Testing a 2-RDM bound against second-order perturbation theory: 8 electrons in 7 orbitals of serine with its C5–O7 bond stretched to 2.05 Å

Serine (C₃H₇NO₃, SMILES OCC(N)C(=O)O, with its heavy atoms numbered from the left), with its C5–O7 bond stretched from 1.33 to 2.05 Å. Bond lengths in Å: C5–O6 1.20; O7–H14 0.97. We keep 8 electrons in 7 localized RHF/6-31G orbitals, and freeze the other 48. Filled in the mean field: 1 = σ(O7–H14), 2 = σ(C5–O7), 3 = π(C5–O6), 4 = p(O7). Empty: 5 = π*(C5–O6), 6 = σ*(O6–C5–O7), 7 = σ*(O7–H14).

H = Σ h_pq E_pq + ½ Σ (pq|rs)(E_pq E_rs − δ_qr E_ps), where E_pq = a_p†a_q + b_p†b_q, and a and b annihilate up and down electrons. Our bounds are for this finite model, defined by these rounded integrals, with h_pq = h_qp, (pq|rs) = (qp|rs) = (rs|pq) and all others zero. Repulsion integrals under 8 were replaced by their mean field. All energies are in millihartree.
h11 = −4336, h22 = −3730, h33 = −2511, h44 = −3900, h55 = −2274, h66 = −2942, h77 = −2965, h12 = −211, h16 = 37, h17 = −633, h23 = −2, h26 = 553, h27 = −28, h34 = −16, h35 = −110, h45 = 142, h56 = −1, h67 = −3
(11|11) = 827, (11|22) = 511, (11|33) = 191, (11|44) = 635, (11|55) = 216, (11|66) = 376, (11|77) = 704, (22|22) = 589, (22|33) = 271, (22|44) = 555, (22|55) = 330, (22|66) = 486, (22|77) = 446, (33|33) = 597, (33|44) = 198, (33|55) = 522, (33|66) = 394, (33|77) = 182, (44|44) = 753, (44|55) = 233, (44|66) = 408, (44|77) = 547, (55|55) = 563, (55|66) = 457, (55|77) = 203, (66|66) = 534, (66|77) = 335, (77|77) = 670
(12|12) = 36, (14|14) = 56, (16|16) = 19, (17|17) = 183, (24|24) = 33, (25|25) = 11, (26|26) = 156, (27|27) = 17, (35|35) = 158, (36|36) = 10, (46|46) = 14, (47|47) = 24, (56|56) = 23, (67|67) = 10
(11|12) = 25, (11|16) = 10, (11|17) = 91, (11|26) = −162, (11|27) = 21, (11|35) = 22, (11|45) = −41, (11|67) = 10, (22|12) = 37, (22|16) = −17, (22|17) = 119, (22|26) = −89, (22|35) = 55, (22|45) = −21, (33|16) = −13, (33|17) = 9, (33|26) = 87, (33|35) = −105, (33|45) = 23, (44|12) = 23, (44|17) = 168, (44|26) = −178, (44|35) = 30, (44|45) = −51, (44|67) = 17, (55|16) = −18, (55|17) = 18, (55|26) = 111, (55|35) = 17, (55|45) = 23, (66|12) = 15, (66|16) = −17, (66|17) = 77, (66|26) = 35, (66|35) = 51, (77|12) = 12, (77|16) = 11, (77|17) = 20, (77|26) = −134, (77|27) = 17, (77|35) = 18, (77|45) = −34, (77|67) = 10
(12|16) = −24, (12|17) = 15, (12|26) = −13, (12|27) = 18, (12|67) = −14, (14|24) = 15, (14|47) = 30, (16|26) = −9, (16|27) = −13, (16|67) = 12, (17|26) = −66, (17|45) = −16, (17|67) = 9, (23|56) = 8, (24|46) = −19, (25|56) = 14, (26|35) = 25, (26|45) = 27, (27|67) = −12, (34|35) = 11, (36|56) = 9

To see why a bound on the energy E of the lowest singlet is loose, we weaken the correlation. Let F = Σ ε_p n_p, where ε is the diagonal of the Fock matrix, and replace H by F + λ(H − F). Does the bound get the energy right to second order in λ, and which conditions make it do so? The variational 2-RDM (two-electron reduced density matrix) lower bound, or bootstrap, is a semidefinite program. Its unknowns are the one- and two-body moments (expectation values), and it minimizes ⟨H⟩ under conditions that the true state meets. The moments that it finds, the minimizer, need not be those of any state. They can be taken real, and averaged over spin rotations. We start with the sum rules ⟨N⟩ = 8, ⟨E_pq N⟩ = 8⟨E_pq⟩ and ⟨S²⟩ = 0, and with ⟨O†O⟩ ≥ 0 for every O that removes two electrons (the P condition), adds two (Q) or moves one (G). At each step we try further conditions, shortlist them by their results, and from that list keep the cheapest that gains at least three quarters as much as the best, as λ → 0 when we aim at weak coupling and otherwise at λ = 1.

For orbital 1, say, α1 = a1†a1, β1 = b1†b1, α1′ = 1 − α1, n1 = E11, m1 = 2 − n1, S1 is its spin, and s1 and d1 project on single and double occupation. A configuration lists the number of electrons in each orbital. The upper bound comes from a trial state, here the lowest singlet eigenvector, at −17076.519. Its main configurations, with their weights rounded down, are 2222000 92.3%, 2202200 2.9%, 2022020 2.5%, 0222002 0.68%, 1122011 0.29%, 2212100 0.27%. Numbers are computed in floating point unless they are called proved. Proved bounds are rounded outwards. Unproved energies and gains can be off by 1 in their last digit, as we round them so that they add up. Working uses the printed numbers, an expectation value given without working uses the unrounded moments, and a 0 may be a small number rounded.

The ε_p = h_pp + Σ_i [2(pp|ii) − (pi|pi)], summed over filled i, are −927, −536, −594, −460, 159, 187 and 569. The mean-field determinant has ⟨H⟩ = −16994.
Second-order perturbation theory lowers the energy by λ² times the sum over excitations of a squared matrix element divided by the rise in F. That is 156²/1446 ≈ 16.83 for 22→66, 158²/1506 ≈ 16.58 for 33→55, 183²/2992 ≈ 11.19 for 11→77, 4(13² − (−13)·(−66) + 66²)/2219 ≈ 6.61 for 12→67, 4·27²/1342 ≈ 2.17 for 24→56, 4·25²/1476 ≈ 1.69 for 23→56, 4·16²/2115 ≈ 0.48 for 14→57, 24²/2058 ≈ 0.28 for 44→77 and 0.71 for the rest, which add up to 56.54.

At λ = 1, ½ and ¼, the lowest singlet's energy less the determinant's, divided by λ², is −82.519, −66.176 and −60.775. The gaps that P, Q and G leave, divided by λ², are 6.073, 2.608 and 1.756. Their limit as λ → 0 comes from another semidefinite program, for the first- and second-order changes in the moments, and is 1.441. It isn't zero, so P, Q and G get even the second-order energy wrong.

Step 1. We aim at weak coupling, and look at λ = ¼, with the lowest eigenvector there as the trial state. We show a few of the moments, rounded, in units of 10⁻⁵. We mostly pick ones that differ a lot from the trial state's, or that a test below depends on.
moment | meaning | trial state | minimizer
d7 | σ*(O7–H14) doubly occupied | 28 | 33
m1n7 | holes in σ(O7–H14) times electrons in σ*(O7–H14) | 129 | 143
m2m3 | holes in σ(C5–O7) times holes in π(C5–O6) | 8 | 72
m2n7 | holes in σ(C5–O7) times electrons in σ*(O7–H14) | 21 | 62
m3n7 | holes in π(C5–O6) times electrons in σ*(O7–H14) | 0 | 64
S2·S7 | spin correlation of σ(C5–O7) and σ*(O7–H14) | 3 | 10
E71² | a pair from σ(O7–H14) to σ*(O7–H14) | −3288 | −3452
Against the trial state, the minimizer changes the terms of H that move no electrons by +0.114. Among the others, it saves most on moving a pair from σ(O7–H14) to σ*(O7–H14) (−0.075), then a pair from σ(C5–O7) to σ*(O6–C5–O7) (−0.037), then a pair from p(O7) to σ*(O7–H14) (−0.031).
With K = n5 + n6 + n7 electrons excited, ⟨K(K − 1)⟩/⟨K⟩ would be 1 for double excitations alone. It is 1.00 in the trial state and 1.56 in the minimizer, whose excitations come in larger bunches.

To leading order, a double excitation's probability is the square of its amplitude, the moment that moves two electrons from given filled to given empty spin orbitals. So the sum of those squares, divided by half the number of excited electrons, should be at most 1 to that order. It is 0.996 in the trial state and 1.036 in the minimizer, which gets more amplitude than it pays for in excited electrons.

To find the numbered tests, we scan thousands of simple inequalities at the minimizer, and pick a few that it breaks, favouring short ones with a large estimated gain.

(1) W = S1·S7 − S2·S7 vanishes unless σ*(O7–H14) has an unpaired electron. If only orbital 1 has one too, W ≥ −¾, and if only 2 has, W ≥ −¼. If both have, W is 0 in the quartet and ±½√3 in the doublets. So, rounding down, W ≥ −⅞ s7.
⟨⅞ s7 + S1·S7 − S2·S7⟩ = ⅞(17) + (−13) − 10 ≈ −8.1, which is impossible. The trial state gives 0.4.

(2) X = α1′ + α2′ − α7 takes integer values, so X(X − 1) ≥ 0.
⟨½X(X − 1)⟩ = ⟨α7 + α1′α2′ − α1′α7 − α2′α7⟩ = 42 + 2 − 40 − 12 = −8, which is impossible. The trial state gives 0.9.

Erdahl's T1 condition is ⟨O†O + OO†⟩ ≥ 0 for any sum O of products of three annihilators. The three-body terms cancel. T2 is like T1, but for products of a creator followed by two annihilators. T2′ extends T2 by letting each of its two squares add its own single annihilators, on any of the same orbitals, to O. Three sets in braces give the orbitals for each of O's three factors. Doublet or quartet limits O to that spin. Three-positivity is ⟨O†O⟩ ≥ 0 for every O with terms of degree one and three, with the three-body moments as new unknowns.
A condition's cost is its number of Lagrange multipliers: one for an equation or inequality, and r(r + 1)/2 for each spin block with r rows, which makes 3724 for P, Q and G.
Several candidates are chosen in advance, with each factor on all the filled or all the empty orbitals. They include two blocks of T2′ that we already expect, together, to get the second order right. To search for good orbitals for another condition, we estimate the gains of many choices at the λ that we look at, solve with up to three of the most promising, and list the best at that λ. Other candidates may just take the orbitals of a numbered test. In all we solve with 17 conditions, and list 13.
condition | cost | gap/λ² at 1 | at ½ | at ¼ | as λ → 0
(2) alone | 1 | 4.841 | 2.168 | 1.597 | 1.441
(1) for every choice of orbitals | 210 | 5.909 | 2.465 | 1.628 | 1.343
quartet T2 on {6,7}†{1,3,5,6,7}{2,3,5,6,7} | 465 | 3.855 | 1.470 | 1.053 | 1.075
T2 on {2,5,6,7}†{1,7}{1,6,7} | 606 | 3.741 | 1.601 | 1.211 | 1.148
quartet T1 | 630 | 3.550 | 1.823 | 1.507 | 1.431
T1 on {1,2,3,4}{5,6,7}{5,6,7} | 744 | 3.843 | 1.677 | 1.316 | 1.162
T2 on {1,2,3,4}†{5,6,7}{5,6,7} | 744 | 6.073 | 2.608 | 1.756 | 1.441
T2′ on {2,5,6,7}†{1,7}{1,6,7} | 981 | 3.716 | 1.585 | 1.199 | 1.136
three-positivity on {1,6,7} | 1094 | 4.094 | 1.738 | 1.257 | 1.081
T2′ on {1,2,3,4}†{5,6,7}{5,6,7} | 1353 | 5.798 | 1.971 | 0.924 | 0.230
T2′ on {5,6,7}†{1,2,3,4}{1,2,3,4} | 2124 | 5.804 | 2.007 | 0.934 | 0.201
T2 on {5,6,7}†{1,2,3,4}{5,6,7} | 3294 | 3.448 | 1.096 | 0.741 | 0.718
T2′ on {1,2,3,4}†{5,6,7}{5,6,7} plus T2′ on {5,6,7}†{1,2,3,4}{1,2,3,4} | 3477 | 5.704 | 1.905 | 0.813 | 0.000
The cheapest that gets the second order right, to these digits, is T2′ on {1,2,3,4}†{5,6,7}{5,6,7} plus T2′ on {5,6,7}†{1,2,3,4}{1,2,3,4}. We keep T2′ on {1,2,3,4}†{5,6,7}{5,6,7}.

Step 2. We aim at weak coupling, and look at λ = ¼, with the lowest eigenvector there as the trial state. The unit is now 10⁻⁶.
moment | meaning | trial state | minimizer
d7 | σ*(O7–H14) doubly occupied | 284 | 304
m1m3 | holes in σ(O7–H14) times holes in π(C5–O6) | 1 | 861
m3n7 | holes in π(C5–O6) times electrons in σ*(O7–H14) | 1 | 976
n6n7 | electrons in σ*(O6–C5–O7) times electrons in σ*(O7–H14) | 194 | 903
E62² | a pair from σ(C5–O7) to σ*(O6–C5–O7) | −58310 | −58948
⟨K(K − 1)⟩/⟨K⟩ is 1.76, against 1.00 in the trial state.

The ratio of squared amplitudes to excited pairs is now 0.997.

(3) X = α1′ + β1′ + α6 − α7 − β7 takes integer values, so X(X − 1) ≥ 0.
⟨½X(X − 1)⟩ = ⟨α7 + β7 + α1′β1′ + α1′α6 + β1′α6 − α1′α7 − β1′α7 − α1′β7 − β1′β7 − α6α7 − α6β7 + α7β7⟩ = 390 + 390 + 286 + 94 + 126 − 382 − 287 − 287 − 382 − 203 − 248 + 304 = −199, which is impossible. The trial state gives 59. Mixing in 199/258 ≈ 77% of the trial state would repair it, so alone it can close at most that much of the gap.

(4) The spin of σ(O7–H14) can couple to σ*(O7–H14) only while that holds one electron, and S1·S7 is −¾ in a singlet and ¼ in a triplet. So S1·S7 ≥ −¾ s7.
⟨¾ s7 + S1·S7⟩ = ¾(172) + (−143) = −14, which is impossible. The trial state gives 9. So alone it can close at most 14/23 ≈ 61% of the gap.

Braces limit O to some orbitals. We can ask that a few orbitals have a positive reduced density matrix, with only the electron numbers and spins that the other orbitals can complete. Its higher moments are new unknowns, shared with any other condition on those orbitals.
We solve with 11 conditions, and list 8.
condition | cost | gap/λ² at 1 | at ½ | at ¼ | as λ → 0
(3) alone | 1 | 4.801 | 1.492 | 0.720 | 0.230
(4) alone | 1 | 5.798 | 1.961 | 0.882 | 0.166
quartet T2 on {6,7}†{1,3,6,7}{2,3,6,7} | 210 | 3.624 | 1.051 | 0.449 | 0.124
T2′ on {2,6,7}†{7}{1,6} | 231 | 3.865 | 1.221 | 0.551 | 0.133
density matrix of {1,2,4,7} | 902 | 2.875 | 0.914 | 0.414 | 0.046
T1 on {1,2,3,4}{1,2,3,4}{5,6,7} | 1347 | 3.411 | 0.921 | 0.402 | 0.129
T2′ on {5,6,7}†{1,2,3,4}{1,2,3,4} | 2124 | 5.704 | 1.905 | 0.813 | 0.000
T2 on {1,2,6,7} | 2380 | 2.882 | 0.810 | 0.345 | 0.053
The cheapest that gets the second order right, to these digits, is T2′ on {5,6,7}†{1,2,3,4}{1,2,3,4}. We keep the density matrix of {1,2,4,7}.

Step 3. We aim at full strength, and look at λ = 1. The unit is now 10⁻⁴.
moment | meaning | trial state | minimizer
m2m3 | holes in σ(C5–O7) times holes in π(C5–O6) | 49 | 217
m3n7 | holes in π(C5–O6) times electrons in σ*(O7–H14) | 13 | 333
m4n5 | holes in p(O7) times electrons in π*(C5–O6) | 38 | 108
n5n7 | electrons in π*(C5–O6) times electrons in σ*(O7–H14) | 17 | 322
E62E54 | electrons from σ(C5–O7) to σ*(O6–C5–O7) and from p(O7) to π*(C5–O6) | −932 | −1175
Against the trial state, the minimizer changes the terms of H that move no electrons by +5.53. Among the others, it saves most on moving two electrons from σ(C5–O7) and p(O7) to π*(C5–O6) and σ*(O6–C5–O7) (−1.31), then an electron from σ(C5–O7) to σ*(O6–C5–O7) (−1.29), then two electrons from σ(O7–H14) and σ(C5–O7) to σ*(O6–C5–O7) and σ*(O7–H14) (−1.07).
⟨K(K − 1)⟩/⟨K⟩ is 1.71, against 1.06 in the trial state.

(5) X = α3′ + α4′ − α5 takes integer values, so X(X − 1) ≥ 0.
⟨½X(X − 1)⟩ = ⟨α5 + α3′α4′ − α3′α5 − α4′α5⟩ = 355 + 20 − 342 − 37 = −4, which is impossible. The trial state gives 0.9. So alone it can close at most 4/4.9 ≈ 82% of the gap.

(6) This tests the amplitude for moving two electrons from σ(C5–O7) and p(O7) to π*(C5–O6) and σ*(O6–C5–O7) with the T2 operators u = a2†a3a5, v = b3†b2a5 and w = a6†a3a4, writing (u,v) for ⟨u†v + vu†⟩.
(u,u) = ⟨α2′α3α5 + α2α3′α5′⟩ = ⟨α3′ − α2′α3′ + α2′α5 − α3′α5⟩ = 342 − 55 + 55 − 342 = 0
(v,v) = ⟨β2β3′α5 + β2′β3α5′⟩ = ⟨β2′ − β2′β3′ − β2′α5 + β3′α5⟩ = 334 − 55 − 51 + 323 = 551
(w,w) = ⟨α3α4α6′ + α3′α4′α6⟩ = ⟨1 − α3′ − α4′ − α6 + α3′α4′ + α3′α6 + α4′α6⟩ = 10000 − 342 − 37 − 349 + 20 + 56 + 20 = 9368
(u,v) = ⟨a3†b3†b2a2⟩ = 69
(u,w) = ⟨a5†a6†a4a2⟩ = 309
(v,w) = 0
For O = 20u − 2v − w, (O,O) = 400(0) + 4(551) + 9368 − 80(69) − 40(309) + 4(0) = −6308, which is impossible. The trial state gives 4336.

We solve with 11 conditions, and list 8.
condition | cost | gap/λ² at 1 | at ½ | at ¼ | as λ → 0
(5) alone | 1 | 2.821 | 0.900 | 0.411 | 0.046
(6) with any coefficients | 6 | 2.605 | 0.855 | 0.392 | 0.046
quartet T1 | 630 | 2.383 | 0.787 | 0.359 | 0.046
T1 on {1,2,3,4}{5,6,7}{5,6,7} | 744 | 2.387 | 0.696 | 0.305 | 0.045
T2 on {5,6,7}†{1,2,3,4}{5,6,7} | 3294 | 2.492 | 0.680 | 0.279 | 0.020
quartet T2 on {1,2,3,5,6,7} | 4095 | 1.543 | 0.416 | 0.181 | 0.006
T2 on {2,3,5,6}†{3,5,6,7}{2,3,5,6,7} | 5476 | 2.305 | 0.801 | 0.370 | 0.042
T2 on {1,2,3,4}†{1,2,3,4}{5,6,7} | 5832 | 2.425 | 0.692 | 0.292 | 0.022
We keep quartet T2 on {1,2,3,5,6,7}.

Step 4. We aim at full strength, and look at λ = 1.
moment | meaning | trial state | minimizer
m3m4 | holes in π(C5–O6) times holes in p(O7) | 2 | 49
m3n5 | holes in π(C5–O6) times electrons in π*(C5–O6) | 1276 | 1304
m3n7 | holes in π(C5–O6) times electrons in σ*(O7–H14) | 13 | 194
n5n7 | electrons in π*(C5–O6) times electrons in σ*(O7–H14) | 17 | 191
E71E62 | electrons from σ(O7–H14) to σ*(O7–H14) and from σ(C5–O7) to σ*(O6–C5–O7) | 1008 | 1074
Against the trial state, the minimizer changes the terms of H that move no electrons by +3.22. Among the others, it saves most on moving two electrons from σ(O7–H14) and σ(C5–O7) to σ*(O6–C5–O7) and σ*(O7–H14) (−0.84), then two electrons from σ(C5–O7) and p(O7) to π*(C5–O6) and σ*(O6–C5–O7) (−0.77), then two electrons from σ(C5–O7) and π(C5–O6) to π*(C5–O6) and σ*(O6–C5–O7) (−0.69).
⟨K(K − 1)⟩/⟨K⟩ is 1.31, against 1.06 in the trial state.

(7) This tests the amplitude for moving an electron from p(O7) to π*(C5–O6) with the T1 operators u = a3a5b5, v = b3a4a5 and w = a3a6b6.
(u,u) = ⟨α3α5β5 + α3′α5′β5′⟩ = ⟨α3′ − α3′α5 − α3′β5 + α5β5⟩ = 339 − 336 − 316 + 314 = 1
(v,v) = ⟨β3α4α5 + β3′α4′α5′⟩ = ⟨α5 + β3′α4′ − β3′α5 − α4′α5⟩ = 352 + 13 − 316 − 28 = 21
(w,w) = ⟨α3α6β6 + α3′α6′β6′⟩ = ⟨α3′ − α3′α6 − α3′β6 + α6β6⟩ = 339 − 18 − 19 + 286 = 588
(u,v) = ⟨a3†b5†b3a4⟩ = −10
(u,w) = ⟨a6†b6†b5a5⟩ = 29
(v,w) = 0
For O = 20u + 8v − w, (O,O) = 400(1) + 64(21) + 588 + 320(−10) − 40(29) − 16(0) = −2028, which is impossible. The trial state gives 532. So alone it can close at most 2028/2560 ≈ 79% of the gap.

(8) This tests the amplitude for moving a pair from π(C5–O6) to π*(C5–O6) with the T2 operators u = b3†a4a5 and v = b5†a3a4.
(u,u) = ⟨β3′α4α5 + β3α4′α5′⟩ = ⟨α4′ − β3′α4′ + β3′α5 − α4′α5⟩ = 28 − 13 + 316 − 28 = 303
(v,v) = ⟨α3α4β5′ + α3′α4′β5⟩ = ⟨1 − α3′ − α4′ − β5 + α3′α4′ + α3′β5 + α4′β5⟩ = 10000 − 339 − 28 − 352 + 12 + 316 + 10 = 9619
(u,v) = ⟨a5†b5†b3a3⟩ = −1732
For O = 11u + 2v, (O,O) = 121(303) + 4(9619) + 44(−1732) = −1069, which is impossible. The trial state gives 437.

We solve with 9 conditions, and list 7.
condition | cost | gap/λ² at 1 | at ½ | at ¼ | as λ → 0
(7) alone | 1 | 1.513 | 0.416 | 0.181 | 0.006
(8) for every choice of orbitals | 210 | 1.497 | 0.416 | 0.181 | 0.006
T2′ on {5,6,7}†{1,2,3,4}{1,2,3,4} | 2124 | 1.509 | 0.371 | 0.154 | 0.000
T2 on {5,6,7}†{1,2,3,4}{5,6,7} | 3294 | 1.543 | 0.405 | 0.173 | 0.005
quartet T2 on {1,2,3,4,5,6} | 4095 | 1.256 | 0.261 | 0.094 | 0.004
T2 on {1,2,3,4}†{1,2,3,4}{5,6,7} | 5832 | 1.539 | 0.413 | 0.179 | 0.004
all of T1 | 6958 | 1.127 | 0.263 | 0.094 | 0.001
The cheapest that gets the second order right, to these digits, is T2′ on {5,6,7}†{1,2,3,4}{1,2,3,4}. We keep all of T1.

At λ = 1 the gap is now 1.127, and the error in the second-order energy has gone from 1.441 to 0.001. Leaving out each addition in turn would lose 0.001, 0.024, 0.134 and 0.416 at λ = 1. For comparison, P, Q and G would leave 1.432 with all of T1 at a cost of 6958, or 0.177 with all of T2′ at a cost of 74781.

For the conditions that we kept, the Lagrange multipliers write H as a constant plus terms with nonnegative expectation values (a sum-of-squares certificate, too long to print). Rounding them and the trial state, checking in exact arithmetic and rounding the result outwards proves −17077.646 ≤ E ≤ −17076.518.
Evaluating the certificate in the trial state shows where the remaining gap is, rounded so as to add up: 0.022 in P, 0.108 in Q, 0.639 in G, 0.018 in T2′ on {1,2,3,4}†{5,6,7}{5,6,7}, 0.018 in the density matrix of {1,2,4,7}, 0.035 in quartet T2 on {1,2,3,5,6,7} and 0.287 in all of T1.